Ground-space overlaps and the gap of a 5-state chain with a matrix-product ground state

On an infinite chain with the states |0⟩, |1⟩, |2⟩, |3⟩, |4⟩, Ω has amplitudes ⋯A(s₁)A(s₂)⋯, where
A(0) = [[0,0,2], [−1,0,0], [0,1,0]]
A(1) = [[1,0,0], [0,1,0], [0,0,2]]
A(2) = [[0,2,0], [0,0,−1], [1,0,0]]
A(3) = [[0,0,0], [0,1,0], [0,0,0]]
A(4) = [[0,2,0], [0,0,1], [−2,0,0]]
In H = Σhᵢ, each h projects 2 adjacent sites on the kernel of their density matrix in Ω. Bound the bulk gap Δ.

All bounds are rounded outwards (lower ones down, upper ones up). Percentages come from the printed bounds.

The entries of A(s₁)A(s₂) give the 2-site states that occur in Ω:
(1,1): 2|02⟩ − 4|04⟩ + |11⟩ − 2|20⟩ − 2|40⟩
(1,2): 2|00⟩ + 2|12⟩ + 2|14⟩ + 2|21⟩ + 2|23⟩ + 2|41⟩ + 2|43⟩
(1,3): 4|01⟩ + 2|10⟩ − 2|22⟩ + 2|24⟩ − 2|42⟩ + 2|44⟩
(2,1): −|01⟩ − |10⟩ − |22⟩ + 2|24⟩ − |30⟩ + |42⟩ − 2|44⟩
(2,2): −2|02⟩ − 2|04⟩ + |11⟩ + |13⟩ − |20⟩ + |31⟩ + |33⟩ + |40⟩
(2,3): −2|00⟩ − |12⟩ + |14⟩ − 2|21⟩ − |32⟩ + |34⟩ + 2|41⟩
(3,1): −|00⟩ + 2|12⟩ − 4|14⟩ + |21⟩ − 2|41⟩
(3,2): |01⟩ + |03⟩ + 2|10⟩ + 2|22⟩ + 2|24⟩ − 4|42⟩ − 4|44⟩
(3,3): −|02⟩ + |04⟩ + 4|11⟩ + 2|20⟩ − 4|40⟩
They span 9 of 25 dimensions. Products of length 2 span all 3×3 matrices and 3 sites have exactly 9 zero-energy states. So on any longer stretch those differ only by their end indices, and Ω is the infinite chain's only one.

Lower bounds. Let εₘ be the least nonzero level of m consecutive terms with open ends. Terms more than 1 apart commute, so their products are ≥ 0, and ‖h‖ ≤ 1. Squaring the block and adding its translates, as Knabe did, then gives Δ ≥ (mεₘ − 1)/(m − 1), which no length below makes positive. A semidefinite program also finds a γ for which H² − γH splits into positive m-term pieces and positive distant products, so Δ ≥ γ.
m | largest matrix | εₘ ≥ | unknowns in the program | γ | seconds
2 | 42 | 0.0634 | 51 | fails (≈ −0.58) | 0.06
3 | 209 | 0.0722 | 2301 | 0.0579 | 6

The transfer map E(X) = ΣA(s)XA(s)ᵀ is [[1,8,4], [1,2,2], [5,1,4]] on X₁₁,X₂₂,X₃₃ and [[1,0,−2], [−1,2,−3], [−2,2,2]] on X₁₂,X₂₃,X₃₁ (likewise transposed). From (x − 1)²(x − 9)(x² + 2x + 2)(x² − 4x + 6)² = 0 its top eigenvalue is λ = 9, with left eigenvector L = diag(3, 4, 4) and right R = diag(11, 5, 12). The next in modulus is 2.449e^(±0.20πi), so the correlation length is 0.768.

Inner products of n-site ground states are entries of Eⁿ, here block by block:
E²: [[29,28,36], [13,14,16], [26,46,38]]; [[5,−4,−6], [3,−2,−10], [−8,8,2]]
E³: [[237,324,316], [107,148,144], [262,338,348]]; [[21,−20,−10], [25,−24,−20], [−20,20,−4]]
They fix δ = ‖G_XY G_YZ − G_XYZ‖, where G projects on the zero-energy states of adjacent stretches X, Y, Z. Following Fannes, Nachtergaele and Werner, cover the chain by blocks XY of m terms, s = |X| = |Z| sites apart. Each is at least εₘ(1 − G), and those projectors add up to an operator with gap at least 1 − 2δ. Averaging over the s placements gives Δ ≥ (s/m)εₘ(1 − 2δ):
2+1+2 sites: δ ≤ 0.781, no bound
2+2+2 sites: δ ≤ 0.285, Δ ≥ (2/3)·0.0722·0.43 ≥ 0.0206
Nachtergaele's martingale method instead sorts an excitation by the leftmost site Z at which it leaves the ground space. If YZ has n sites and m terms, X is infinite and δ√n < 1, then Δ ≥ εₘ(1 − δ√n)²/m:
∞+2+1 sites: δ ≤ 0.311, δ√3 ≤ 0.539, Δ ≥ 0.0634·0.461²/2 ≥ 0.00673
∞+3+1 sites: δ ≤ 0.11, δ√4 ≤ 0.22, Δ ≥ 0.0722·0.78²/3 ≥ 0.0146

One site has density matrix [[208,0,0,0,0], [0,245,0,20,0], [0,0,152,0,−76], [0,20,0,20,0], [0,0,−76,0,284]]/909. A single mode Σₓe^(ikx)(Oₓ − ⟨O⟩)Ω is orthogonal to Ω, so Δ is at most its energy f/S, where f and S are the Fourier sums over all x of ⟨O₀†HOₓ⟩ and of the connected Cₓ = ⟨O₀†Oₓ⟩. Cₓ and S come from unrounded values. The 9 best distinct bounds from the |s⟩⟨t|, with k the best multiple of π/2 or π/3 for each O:
O | ⟨O⟩ | C₀, C₁, C₂ | f | k | S | Δ ≤
|0⟩⟨1| | 0 | 245/909, 124/2727, 0.00288 | 0.265 + 0.00383 cos k | 0 | 0.359 | 0.749
|0⟩⟨2| | 0 | 152/909, −188/8181, −0.00445 | 0.1628 − 0.01827 cos k | π | 0.2080 | 0.871
|1⟩⟨0| | 0 | 208/909, 124/2727, 0.00288 | 0.21631 + 0.037612 cos k | 0 | 0.31819 | 0.799
|1⟩⟨4| | 0 | 284/909, 508/8181, 0.0135 | 0.347 + 0.0167 cos k | 0 | 0.461 | 0.789
|2⟩⟨0| | 0 | 208/909, −188/8181, −0.00445 | 0.2148 − 0.01183 cos k | π | 0.2697 | 0.841
|2⟩⟨1| | 0 | 245/909, 244/8181, −76/73629 | 0.2473 − 0.03561 cos k | 0 | 551/1717 | 0.660
|4⟩⟨0| | 0 | 208/909, 32/8181, −8/2727 | 0.1655 − 0.005372 cos k | π/3 | 0.2379 | 0.685
|4⟩⟨1| | 0 | 245/909, 508/8181, 0.0135 | 0.202 − 0.0306 cos k | 0 | 64/153 | 0.410
|4⟩⟨2| | −76/909 | 0.160, −0.0334, 0.00301 | 0.1308 − 0.04199 cos k | π | 0.2324 | 0.744
Optimizing a plane wave of one tensor that replaces the A's on 1, 2, 3 sites (36, 180, 900 parameters, 7 s) gives Δ ≤ 0.127, 0.104, 0.101 at k = 0.

So 0.0579 ≤ Δ ≤ 0.101, a width of 43% of the upper bound. Overlapping blocks reach 20% of the upper bound, and the martingale method 14%.